Three different atoms in a one-dimensional trap

Atoms A, B and C of masses 4, 2 and 1 move on a continuous line, each in a harmonic trap with ħ = ω = 1. Pairs repel by gδ(x − x′), with g(AB) = 3, g(AC) = 0.5 and g(BC) = 0.5. E is the third level of even parity of the internal motion, without the centre of mass's ½.

Bounds are rounded outwards (lower ones down, upper ones up). Gaps come from the printed numbers.

In mass-scaled coordinates this is a plane oscillator, where a pair of reduced mass μ makes a δ line of strength γ = g√μ: 3√(4/3) = 3.4641 for AB, 0.5√(4/5) = 0.44721 for AC and 0.5√(2/3) = 0.40825 for BC. Each ordering fills a wedge of angle φ, with cos²φ = (4/3) × (4/5)/4² = 1/15 (75.037°) for BAC, cos²φ = (4/3) × (2/3)/2² = 2/9 (61.874°) for ABC and cos²φ = (4/5) × (2/3)/1² = 8/15 (43.089°) for ACB. Free levels are 1, 3, 3, 3, 5, 5, 5, 5, …, and hard cores on all three pairs give 1 + 180°/43.089° in ACB, so 3 ≤ E ≤ 5.178.

In the free states with (2, 0), (1, 1) and (0, 2) quanta along and across AB, √π V = 3.4641 × [[1, 0, 0], [0, 0, 0], [0, 0, 1/2]] + 0.44721 × [[11/25, −0.1411, 7/75], [−0.1411, 14/75, 0.3175], [7/75, 0.3175, 131/150]] + 0.40825 × [[19/54, 0.0980, 7/27], [0.0980, 14/27, −0.3920], [7/27, −0.3920, 17/27]] ≈ [[3.805, −0.023, 0.148], [−0.023, 0.295, −0.018], [0.148, −0.018, 2.380]], with eigenvalues 0.295, 2.365 and 3.820, so first order estimates 3 + 2.365/√π = 4.334.

Weinstein weakens each line by letting it act on only n Hermite modes. With G their free resolvent, each negative eigenvalue of 1/γ + G(ε) is a level lifted above ε. Take ε = 3.16 and the mode exp(−x²/2), which leaves 2.66 for the motion across. On one line G = Γ(−1.08)/2Γ(−0.58) = −1.6748. Between lines √π G = Σⱼ C(2j, j) 4⁻ʲ cos²ʲφ/(2j + 1 − ε):
AB and AC: −1/2.16 − (1/30)/0.16 + (1/600)/1.84 + (1/10800)/3.84 + 5.40×10⁻⁶/5.84 + …, so the whole series gives G = −0.3782
AB and BC: −1/2.16 − (1/9)/0.16 + (1/54)/1.84 + (5/1458)/3.84 + 0.000667/5.84 + …, so G = −0.6467
AC and BC: −1/2.16 − (4/15)/0.16 + (8/75)/1.84 + (32/675)/3.84 + (224/10125)/5.84 + …, so G = −1.1584.
On AB, AC and BC, 1/γ + G = [[0.2887 − 1.6748, −0.3782, −0.6467], [−0.3782, 2.2361 − 1.6748, −1.1584], [−0.6467, −1.1584, 2.4495 − 1.6748]], with eigenvalues −1.79, −0.104 and 1.85. Of four free levels under 3.16, two can stay, so E ≥ 3.16. At 3.21, [[−0.956, −0.344, −0.547], [−0.344, 0.991, −0.928], [−0.547, −0.928, 1.205]] lifts one of four, too few.

Rayleigh–Ritz with polynomials in each wedge's polar coordinates gives upper bounds. Gaps are relative to the shift from 3, about 0.788.
n | trial functions | lower | upper | gap | time
1 | 7 | 3.16 | 5.11 | 247% | 0.10 s
2 | 19 | 3.783 | 3.841 | 7.4% | 0.12 s
4 | 61 | 3.78822 | 3.78834 | 0.015% | 0.15 s
8 | 127 | 3.788306 | 3.788319 | 0.0016% | 0.23 s
16 | 271 | 3.7883157 | 3.7883185 | 0.00036% | 0.46 s
32 | 433 | 3.78831764 | 3.78831842 | 9.9×10⁻⁵% | 1.1 s
So 3.78831764 ≤ E ≤ 3.78831842. Eight modes give 3.167 without AB (whose trial ⟨V⟩ is 0.228), 3.677 without AC (whose trial ⟨V⟩ is 0.092) and 3.764 without BC (whose trial ⟨V⟩ is 0.017).

The same methods enclose the other low levels of this symmetry.
level | free | bounds (lower at n = 8) | all cores hard
lowest | 1 | [2.09872, 2.09952] | 1 + 180°/75.037° ≈ 3.399 in BAC
second | 3 | [3.138426, 3.138428] | 1 + 180°/61.874° ≈ 3.909 in ABC
fourth | 3 | [3.9744, 3.9763] | 3 + 180°/75.037° ≈ 5.399 in BAC
fifth | 5 | [5.112632, 5.112635] | 1 + 360°/75.037° ≈ 5.798 in BAC
sixth | 5 | [5.189891, 5.189893] | 3 + 180°/61.874° ≈ 5.909 in ABC

Scaling all couplings:
g(AB), g(AC), g(BC) | lower at n = 16 | upper
0.3, 0.05, 0.05 | 3.1298118 | 3.1298131
1.5, 0.25, 0.25 | 3.534878 | 3.534909
6, 1, 1 | 4.0038314 | 4.0038411
30, 5, 5 | 4.585932 | 4.585953